Certified correlations of the spin-½ XXZ sawtooth chain

Each cell n ∈ ℤ has spins aₙ and bₙ of length ½ (ħ = 1), and

H = Σₙ [aˣₙbˣₙ + aʸₙbʸₙ + bˣₙaˣₙ₊₁ + bʸₙaʸₙ₊₁ − 0.5 (aᶻₙbᶻₙ + bᶻₙaᶻₙ₊₁) + 0.75 (aˣₙaˣₙ₊₁ + aʸₙaʸₙ₊₁) − 0.375 aᶻₙaᶻₙ₊₁].

Bound the mean of O = aᶻₙaᶻₙ₊₁, averaged over n, in every ground state, and then other correlations.

Bounds are rounded outwards (lower ones down, upper ones up). Widths come from the printed bounds.

The spectrum of O runs from −0.25 to 0.25. A matrix-product state of bond dimension χ = 48 has energy at most U = −0.3982 per cell. A ground state of H is a trial state for H + tΣₙO, so if that operator's energy is at least L(t), then t⟨O⟩ ≥ L(t) − U.

For t = 0.25, that operator is the sum of the translates of

K = aˣ₁bˣ₁ + aʸ₁bʸ₁ + bˣ₁aˣ₂ + bʸ₁aʸ₂ − 0.5 aᶻ₁bᶻ₁ − 0.5 bᶻ₁aᶻ₂ + 0.75 (aˣ₁aˣ₂ + aʸ₁aʸ₂) − 0.125 aᶻ₁aᶻ₂.

The sectors of K begin at (10 − √521)/32 ≈ −0.401 for total Sᶻ = ±½ and −0.28125 for ±3/2. So ⟨O⟩ ≥ (−0.401 + 0.3982)/0.25 ≥ −0.012.

For t = −0.25, take

K = 0.49 (aˣ₁bˣ₁ + aʸ₁bʸ₁) + 0.51 (aˣ₂bˣ₂ + aʸ₂bʸ₂) + 0.51 (bˣ₁aˣ₂ + bʸ₁aʸ₂) + 0.49 (bˣ₂aˣ₃ + bʸ₂aʸ₃) − 0.25 aᶻ₁bᶻ₁ − 0.25 aᶻ₂bᶻ₂ − 0.25 bᶻ₁aᶻ₂ − 0.25 bᶻ₂aᶻ₃ + 0.375 (aˣ₁aˣ₂ + aʸ₁aʸ₂) + 0.375 (aˣ₂aˣ₃ + aʸ₂aʸ₃) − 0.3125 aᶻ₁aᶻ₂ − 0.3125 aᶻ₂aᶻ₃.

The sectors of K begin at −0.418 for total Sᶻ = ±½, −0.419 for ±3/2 and −0.40625 for ±5/2. So ⟨O⟩ ≤ (−0.419 + 0.3982)/(−0.25) ≤ 0.084.

Averaged over translations, any state's density matrix on the consecutive sites a₁, b₁, a₂, b₂, a₃, b₃, a₄, b₄ (written a₁…b₄) has equal marginals on its first and last six spins. Minimizing the energy over all such matrices, at round values of t picked with hindsight from the optimization below, gives:

t | L(t) | ⟨O⟩
−0.5 | −0.469 | ≤ 0.142
−0.2 | −0.4090 | ≤ 0.054
−0.1 | −0.4036 | ≤ 0.054
0.1 | −0.3975 | ≥ 0.007
0.2 | −0.3953 | ≥ 0.014
0.5 | −0.396 | ≥ 0.004

With t optimized for each side, and shown rounded, the interval closes as follows. Each row rests on separate certificates, which are not printed. Widths are fractions of the operator's spectral range.

best cluster tried of each length, by L(0) | L(0) | best t (lower, upper) | ⟨O⟩ | width | time
a₁b₁a₂ | −0.412 | 0.458, −0.375 | 0.005 to 0.105 | 20% | 0.06 s
a₁…b₂ | −0.412 | 0.458, −0.375 | 0.005 to 0.105 | 20% | 0.08 s
a₁…a₃ | −0.4039 | 0.31, −0.20 | 0.008 to 0.078 | 14% | 0.07 s
a₁…b₃ | −0.4022 | 0.38, −0.186 | 0.009 to 0.058 | 9.8% | 0.1 s
a₁…a₄ | −0.4003 | 0.23, −0.16 | 0.014 to 0.048 | 6.8% | 0.3 s
a₁…b₄ | −0.4003 | 0.23, −0.17 | 0.014 to 0.048 | 6.8% | 0.7 s

Without any U, a₁…b₄ allows −0.25 to 0.25; with U = −0.354 (χ = 1), −0.079 to 0.223; with U = −0.3956 (χ = 2), 0.005 to 0.063; with U = −0.39781 (χ = 4), 0.013 to 0.050.

The same method bounds other means. The last two columns, from the density matrix that gives L(0) and from the trial state, are uncertified.

operator | spectral range | proved on a₁…b₄ | width | at L(0) | trial state
aˣₙbˣₙ + aʸₙbʸₙ | 1 | −0.408 to −0.214 | 19% | −0.316 | −0.307
aᶻₙbᶻₙ | 0.5 | −0.184 to −0.071 | 23% | −0.129 | −0.118
aˣₙaˣₙ₊₁ + aʸₙaʸₙ₊₁ | 1 | 0.123 to 0.180 | 5.7% | 0.154 | 0.148
aᶻₙaᶻₙ₊₁ | 0.5 | 0.014 to 0.048 | 6.8% | 0.031 | 0.036
bᶻₙbᶻₙ₊₁ | 0.5 | 0.0004 to 0.037 | 7.3% | 0.020 | 0.009
bˣₙbˣₙ₊₁ + bʸₙbʸₙ₊₁ | 1 | 0.127 to 0.205 | 7.8% | 0.167 | 0.175
aᶻₙbᶻₙ₊₁ | 0.5 | −0.043 to 0.007 | 10% | −0.022 | −0.012
aˣₙbˣₙ₊₁ + aʸₙbʸₙ₊₁ | 1 | −0.199 to −0.086 | 11% | −0.151 | −0.139
aᶻₙaᶻₙ₊₂ | 0.5 | −0.046 to 0.025 | 14% | −0.010 | −0.004

These averages over n have consequences. The term −0.5 aᶻₙbᶻₙ has a positive mean energy, at least 0.035. The term 0.75 (aˣₙaˣₙ₊₁ + aʸₙaʸₙ₊₁) has a positive mean energy, at least 0.092. The signs of ⟨aᶻₙbᶻₙ₊₁⟩ and ⟨aᶻₙaᶻₙ₊₂⟩ stay open.